Ground-state bootstrap of a soft mode with two components

On the whole of ℝ², with ħ = 1, H = ½(p_x² + p_y²) + V and
  V = 2(x² + y²) + (x² + y²)² + x²y² + 0.1(x² + y²)³ + x.
Bound the ground energy E₀ on both sides.

Bounds, including derived ones, are rounded outwards (lower ones down, upper ones up). Widths, growth factors and percentages come from the printed numbers, and keep two significant digits.

Expanded, V = 0.1x⁶ + 0.3x⁴y² + 0.3x²y⁴ + 0.1y⁶ + x⁴ + 3x²y² + y⁴ + 2x² + 2y² + x. The ground state is invariant under y → −y. The partial derivatives of V are
  V_x = 0.6x⁵ + 1.2x³y² + 0.6xy⁴ + 4x³ + 6xy² + 4x + 1
  V_y = 0.6x⁴y + 1.2x²y³ + 0.6y⁵ + 6x²y + 4y³ + 4y
Stationarity, ⟨[H, O]⟩ = 0, gives
  O = xp_x: ⟨p_x²⟩ = 0.6⟨x⁶⟩ + 1.2⟨x⁴y²⟩ + 0.6⟨x²y⁴⟩ + 4⟨x⁴⟩ + 6⟨x²y²⟩ + 4⟨x²⟩ + ⟨x⟩
  O = yp_y: ⟨p_y²⟩ = 0.6⟨x⁴y²⟩ + 1.2⟨x²y⁴⟩ + 0.6⟨y⁶⟩ + 6⟨x²y²⟩ + 4⟨y⁴⟩ + 4⟨y²⟩
  O = p_x: 0.6⟨x⁵⟩ + 1.2⟨x³y²⟩ + 0.6⟨xy⁴⟩ + 4⟨x³⟩ + 6⟨xy²⟩ + 4⟨x⟩ + 1 = 0
So E₀ = ⟨ε⟩, with ε = 0.4x⁶ + 1.2x⁴y² + 1.2x²y⁴ + 0.4y⁶ + 3x⁴ + 9x²y² + 3y⁴ + 4x² + 4y² + 1.5x.

Every state has ⟨O†O⟩ ≥ 0, and the ground state also has ⟨O†[H, O]⟩ ≥ 0, as O cannot lower its energy. For O = ∂_x + W, with a polynomial W, these are ⟨P⟩ ≥ 0 and ⟨N⟩ ≥ 0, where
  P = xV_x + W² − W_x, N = ½V_xx − 2WV_x + 0.5|∇W|², and likewise in the other variables.

From below:
  O = ∂_x + 0.394 + 2.42x − 0.069x² − 0.138y² + 0.389x³ + 0.485xy²: P₁ = 0.751321x⁶ + 1.57733x⁴y² + 0.835225x²y⁴ − 0.053682x⁵ − 0.174294x³y² − 0.13386xy⁴ + 5.887521x⁴ + 8.366444x²y² + 0.019044y⁴ − 0.027428x³ − 0.28574xy² + 8.635028x² − 0.593744y² + 3.04496x − 2.264764
  O = ∂_y + 2.42y + 0.022xy + 0.516x²y + 0.388y³: P₂ = 0.866256x⁴y² + 1.600416x²y⁴ + 0.750544y⁶ + 0.022704x³y² + 0.017072xy⁴ + 8.497924x²y² + 5.87792y⁴ + 0.10648xy² − 0.516x² + 8.6924y² − 0.022x − 2.42
  ε − 0.499P₁ − 0.5P₂ = 0.025090821x⁶ − 0.02021567x⁴y² − 0.016985275x²y⁴ + 0.024728y⁶ + 0.026787318x⁵ + 0.075620706x³y² + 0.05826014xy⁴ + 0.062127021x⁴ + 0.576182444x²y² + 0.051537044y⁴ + 0.013686572x³ + 0.08934426xy² − 0.050878972x² − 0.049921744y² − 0.00843504x + 2.340117236
This equals 2.327 + Σ vᵀGv, where the positive pivots of G's Gaussian elimination show that it is a sum of squares:
  v = (xy², x³, y², x², x, 1), G = [0.027014725, −0.023607835, 0.01413007, 0.004, 0.011, −0.0038; −0.023607835, 0.025090821, 0.001810353, 0.013393659, −0.0087, −0.0032; 0.01413007, 0.001810353, 0.069337044, 0.069091222, 0.01247213, −0.028910872; 0.004, 0.013393659, 0.069091222, 0.079527021, 0.010043286, −0.03; 0.011, −0.0087, 0.01247213, 0.010043286, 0.009121028, −0.00421752; −0.0038, −0.0032, −0.028910872, −0.03, −0.00421752, 0.013117236], pivots ≈ 0.027, 0.0045, 0.017, 0.0044, 0.0027, 7.7×10⁻⁴
  v = (y³, x²y, xy, y), G = [0.024728, −0.022, 0.015, −0.0089; −0.022, 0.027, 0.032, 0.013; 0.015, 0.032, 0.39, 0.036; −0.0089, 0.013, 0.036, 0.0079], pivots ≈ 0.025, 0.0074, 0.10, 1.9×10⁻⁴
Hence E₀ ≥ 2.327.

From above:
  O = ∂_x + 3x + 0.1xy²: N₃ = −0.12x⁶y² − 0.24x⁴y⁴ − 0.12x²y⁶ − 3.6x⁶ − 8x⁴y² − 4.8x²y⁴ − 22.5x⁴ − 34.98x²y² + 0.305y⁴ − 0.2xy² − 18x² + 3.3y² − 6x + 6.5
  O = ∂_y + 3y − 0.1x²y: N₄ = 0.12x⁶y² + 0.24x⁴y⁴ + 0.12x²y⁶ − 2.4x⁴y² − 6.4x²y⁴ − 3.6y⁶ + 0.305x⁴ − 33.38x²y² − 22.5y⁴ + 2.7x² − 18y² + 6.5
  −ε − 0.19N₃ − 0.19N₄ + 0.07V_x = 0.284x⁶ + 0.776x⁴y² + 0.928x²y⁴ + 0.284y⁶ + 0.042x⁵ + 0.084x³y² + 0.042xy⁴ + 1.21705x⁴ + 3.9884x²y² + 1.21705y⁴ + 0.28x³ + 0.458xy² − 1.093x² − 1.207y² − 0.08x − 2.4
This equals −2.69 + Σ vᵀGv:
  v = (xy², x³, y², x², x, 1), G = [0.928, 0.388, 0.055, 0.03, −0.194, −0.007; 0.388, 0.284, 0.012, 0.021, −0.133, −0.0021; 0.055, 0.012, 1.46905, 1.4082, 0.097, −0.63825; 0.03, 0.021, 1.4082, 1.48305, 0.1421, −0.613; −0.194, −0.133, 0.097, 0.1421, 0.133, −0.04; −0.007, −0.0021, −0.63825, −0.613, −0.04, 0.29], pivots ≈ 0.93, 0.12, 1.5, 0.13, 0.042, 0.012
  v = (y³, xy, y), G = [0.284, −0.034, −0.126; −0.034, 1.56, 0.139; −0.126, 0.139, 0.0695], pivots ≈ 0.28, 1.6, 0.0037
Hence E₀ ≤ 2.69.

Give weight 1 to x and y and weight 3 to each momentum. Both conditions, for all O up to a total weight, and stationarity, for products of two such O, form a semidefinite program in the moments. Its least and greatest ⟨H⟩ bound E₀, and its duals are checked exactly. The width between the bounds is relative to the zero-point energy, E₀ − min V ≈ 2.47.

constraints | free moments | lower | upper | width | seconds
⟨V⟩ with position moments only | 15 | −0.1215 | none | — | 0.02
weight 3, without ⟨O†[H, O]⟩ ≥ 0 | 14 | 2.329 | none | — | 0.03
weight 3 (12 operators) | 19 | 2.329 | 2.57 | 0.098 | 0.06
weight 4 (21 operators) | 34 | 2.35142 | 2.35273 | 5.3×10⁻⁴ | 0.1
weight 5 (33 operators) | 52 | 2.3517601 | 2.3517750 | 6.0×10⁻⁶ | 0.4
weight 6 (51 operators) | 70 | 2.35176521 | 2.35176545 | 9.7×10⁻⁸ | 1

Trial states give E₀ ≤ 2.3562 (Hartree product) and E₀ ≤ 2.35176526 (44 oscillator states a variable). The bootstrap's upper bound passes the first at weight 4.

With constraints left out at weight 4, each bound's distance from the opposite end of the best interval, [2.35176521, 2.35176526], grows by the factor in brackets:

restriction | lower | upper
no O above weight 3 mixes variables | 2.3486 (×9.2) | 2.399 (×49)
⟨O†O⟩ only without momenta | 1.12 (×3600) | 2.61 (×270)
⟨O†[H, O]⟩ ≥ 0 only to weight 3, stationarity kept | 2.35125 (×1.5) | 2.3532 (×1.5)
⟨O†O⟩ only to weight 3 | 2.329 (×66) | 2.56 (×220)
no O of weight 4 acts on y | 2.3451 (×19) | 2.46 (×110)

The same constraints bound other means. The further columns are uncertified.

mean of | certified at weight 4 | a loose optimum at weight 3, without ⟨O†[H, O]⟩ ≥ 0 | Hartree product state
x | [−0.13296, −0.13242] | −0.13 | −0.13
x² | [0.1971, 0.1983] | 0.21 | 0.20
y² | [0.1807, 0.1819] | 0.19 | 0.18
x²y² | [0.0333, 0.0350] | 0.0037 | 0.036
x⁴ | [0.1104, 0.1140] | 0.092 | 0.11
p_x² | [1.3946, 1.3964] | 1.39 | 1.40

O = y + 0.03xy − 0.08x²y − 0.03y³ has zero mean, ⟨O[H, O]⟩ ≤ 0.466 and ⟨O²⟩ ≥ 0.1683, so E₁ − E₀ ≤ 2.769 (diagonalization gives 2.745). A Gaussian with variances 0.18 and 0.18, centred at (−0.13, 0), gives E₀ ≤ 2.3640, above the best upper bound by 0.50% of the zero-point energy. The harmonic approximation min V + ½Σω, with min V ≈ −0.121 and ω ≈ 2.08, 2.16, gives 1.999, which is provably too low.